Local energies for the Bose–Hubbard model on a star with five arms

The bonds ⟨ij⟩ are 1–2, 1–3, 1–4, 1–5, 1–6. N bosons have H = −Σ t(bᵢ†bⱼ + bⱼ†bᵢ) + Σ U nᵢ(nᵢ − 1)/2. Enclose the lowest eigenvalue E₀ for
  (a) N = 3; t = 1; U = 20
  (b) N = 3; t = 1; U = −2
  (c) N = 3; t = 2; U = 1

Bounds are rounded outwards (lower ones down, upper ones up). Percentages come from the rounded numbers as printed.

(a) Use the symmetric wavefunction ψ of the N positions, labelled by the sites' occupations. A hop from a site with n bosons then carries a factor n. No off-diagonal element is positive, so by Perron–Frobenius some ground state is nonnegative and has every symmetry. Up to the site permutations (2 3 4 5 6) and (2 3), the amplitudes (with their weights) are ψ₁ on 300000 (1), ψ₂ on 210000 (15), ψ₃ on 120000 (15), ψ₄ on 111000 (60), ψ₅ on 030000 (5), ψ₆ on 021000 (60), ψ₇ on 011100 (60). The weight w counts the configurations that share an amplitude, times N!/Π nᵢ!. H is symmetric for the squared norm Σ wψ², and ⟨H⟩ = Σ wψ(Hψ)/Σ wψ². On the amplitudes, H acts as
  (Hψ)₁ = 60ψ₁ − 15ψ₂
  (Hψ)₂ = −ψ₁ + 20ψ₂ − 2ψ₃ − 8ψ₄
  (Hψ)₃ = −2ψ₂ + 20ψ₃ − ψ₅ − 4ψ₆
  (Hψ)₄ = −2ψ₂ − 2ψ₆ − 3ψ₇
  (Hψ)₅ = −3ψ₃ + 60ψ₅
  (Hψ)₆ = −ψ₃ − 2ψ₄ + 20ψ₆
  (Hψ)₇ = −3ψ₄
The row sums are 45, 9, 13, −7, 57, 17, −3, so E₀ ≥ −7 (Gershgorin).

For any positive ψ, the lowest level is a weighted average of the entry-by-entry ratios Hψ/ψ, as the overlap of ψ with that nonnegative ground state shows. So the least ratio is a lower bound (Barta), while ⟨H⟩ is an upper bound. ψ = (1, 2, 1, 5, 1, 1, 4) gives Hψ = (30, −3, 11, −18, 57, 9, −15), with ratios 30, −1.5, 11, −3.6, 57, 9, −3.75. The least gives E₀ ≥ −15/4 = −3.75, and ⟨H⟩ = (30 − 90 + 165 − 5400 + 285 + 540 − 3600)/(1 + 60 + 15 + 1500 + 5 + 60 + 960) = −2690/867 ≤ −3.1026.

ψ = (2, 7, 1, 20, 1, 2, 17) gives Hψ = (15, −24, −3, −69, 57, −1, −60), with ratios of about 7.5, −3.43, −3, −3.45, 57, −0.5, −3.53. The least gives E₀ ≥ −60/17 ≥ −3.5295, and ⟨H⟩ = (30 − 2520 − 45 − 82800 + 285 − 120 − 61200)/(4 + 735 + 15 + 24000 + 5 + 240 + 17340) ≤ −3.4570.

ψ = (8, 31, 5, 88, 1, 8, 76) gives Hψ = (15, −102, 5, −306, 45, −21, −264), with ratios of about 1.875, −3.29, 1, −3.48, 45, −2.625, −3.47. The least gives E₀ ≥ −153/44 ≥ −3.4773, and ⟨H⟩ = (120 − 47430 + 375 − 1615680 + 225 − 10080 − 1203840)/(64 + 14415 + 375 + 464640 + 5 + 3840 + 346560) ≤ −3.4658.

Hence −3.4773 ≤ E₀ ≤ −3.4658, a gap of 0.33% of the trial energy's depth below the best unsymmetrized configuration (at 0). Numerically (uncertified) E₀ ≈ −3.4668, so the lower bound has 91% of the slack.

(b) Now
  (Hψ)₁ = −6ψ₁ − 15ψ₂
  (Hψ)₂ = −ψ₁ − 2ψ₂ − 2ψ₃ − 8ψ₄
  (Hψ)₃ = −2ψ₂ − 2ψ₃ − ψ₅ − 4ψ₆
  (Hψ)₄ = −2ψ₂ − 2ψ₆ − 3ψ₇
  (Hψ)₅ = −3ψ₃ − 6ψ₅
  (Hψ)₆ = −ψ₃ − 2ψ₄ − 2ψ₆
  (Hψ)₇ = −3ψ₄
The row sums are −21, −13, −9, −7, −9, −5, −3, so E₀ ≥ −21.

ψ = (6, 2, 1, 1, 1, 1, 1) gives Hψ = (−66, −20, −11, −9, −9, −5, −3), with ratios −11, −10, −11, −9, −9, −5, −3. The least gives E₀ ≥ −11, and ⟨H⟩ = (−396 − 600 − 165 − 540 − 45 − 300 − 180)/(36 + 60 + 15 + 60 + 5 + 60 + 60) = −1113/148 ≤ −7.5202.

ψ = (19, 5, 2, 2, 2, 1, 1) gives Hψ = (−189, −49, −20, −15, −18, −8, −6), with ratios of about −9.95, −9.8, −10, −7.5, −9, −8, −6. The least gives E₀ ≥ −10, and ⟨H⟩ = (−3591 − 3675 − 600 − 1800 − 180 − 480 − 360)/(361 + 375 + 60 + 240 + 20 + 60 + 60) = −1781/196 ≤ −9.0867.

ψ = (30, 7, 3, 2, 3, 1, 1) gives Hψ = (−285, −66, −27, −19, −27, −9, −6), with ratios of about −9.5, −9.43, −9, −9.5, −9, −9, −6. The least gives E₀ ≥ −19/2 = −9.5, and ⟨H⟩ = (−8550 − 6930 − 1215 − 2280 − 405 − 540 − 360)/(900 + 735 + 135 + 240 + 45 + 60 + 60) = −1352/145 ≤ −9.3241.

Hence −9.5 ≤ E₀ ≤ −9.3241, a gap of 5.3% of the trial energy's depth below the best unsymmetrized configuration (at −6). Numerically E₀ ≈ −9.3676, so the lower bound has 75% of the slack.

(c) Now
  (Hψ)₁ = 3ψ₁ − 30ψ₂
  (Hψ)₂ = −2ψ₁ + ψ₂ − 4ψ₃ − 16ψ₄
  (Hψ)₃ = −4ψ₂ + ψ₃ − 2ψ₅ − 8ψ₆
  (Hψ)₄ = −4ψ₂ − 4ψ₆ − 6ψ₇
  (Hψ)₅ = −6ψ₃ + 3ψ₅
  (Hψ)₆ = −2ψ₃ − 4ψ₄ + ψ₆
  (Hψ)₇ = −6ψ₄
The row sums are −27, −21, −13, −14, −3, −5, −6, so E₀ ≥ −27.

ψ = (5, 3, 2, 2, 1, 1, 1) gives Hψ = (−75, −47, −20, −22, −9, −11, −12), with ratios of about −15, −15.67, −10, −11, −9, −11, −12. The least gives E₀ ≥ −47/3 ≥ −15.6667, and ⟨H⟩ = (−375 − 2115 − 600 − 2640 − 45 − 660 − 720)/(25 + 135 + 60 + 240 + 5 + 60 + 60) = −159/13 ≤ −12.2307.

ψ = (8, 4, 2, 2, 1, 1, 1) gives Hψ = (−96, −52, −24, −26, −9, −11, −12), with ratios −12, −13, −12, −13, −9, −11, −12. The least gives E₀ ≥ −13, and ⟨H⟩ = (−768 − 3120 − 720 − 3120 − 45 − 660 − 720)/(64 + 240 + 60 + 240 + 5 + 60 + 60) = −113/9 ≤ −12.5555.

ψ = (81, 42, 19, 21, 8, 9, 10) gives Hψ = (−1017, −532, −237, −264, −90, −113, −126), with ratios of about −12.56, −12.67, −12.47, −12.57, −11.25, −12.56, −12.6. The least gives E₀ ≥ −38/3 ≥ −12.6667, and ⟨H⟩ = (−82377 − 335160 − 67545 − 332640 − 3600 − 61020 − 75600)/(6561 + 26460 + 5415 + 26460 + 320 + 4860 + 6000) ≤ −12.5919.

Hence −12.6667 ≤ E₀ ≤ −12.5919, a gap of 0.59% of the trial energy's depth below the best unsymmetrized configuration (at 0). Numerically E₀ ≈ −12.5927, so the lower bound has 99% of the slack.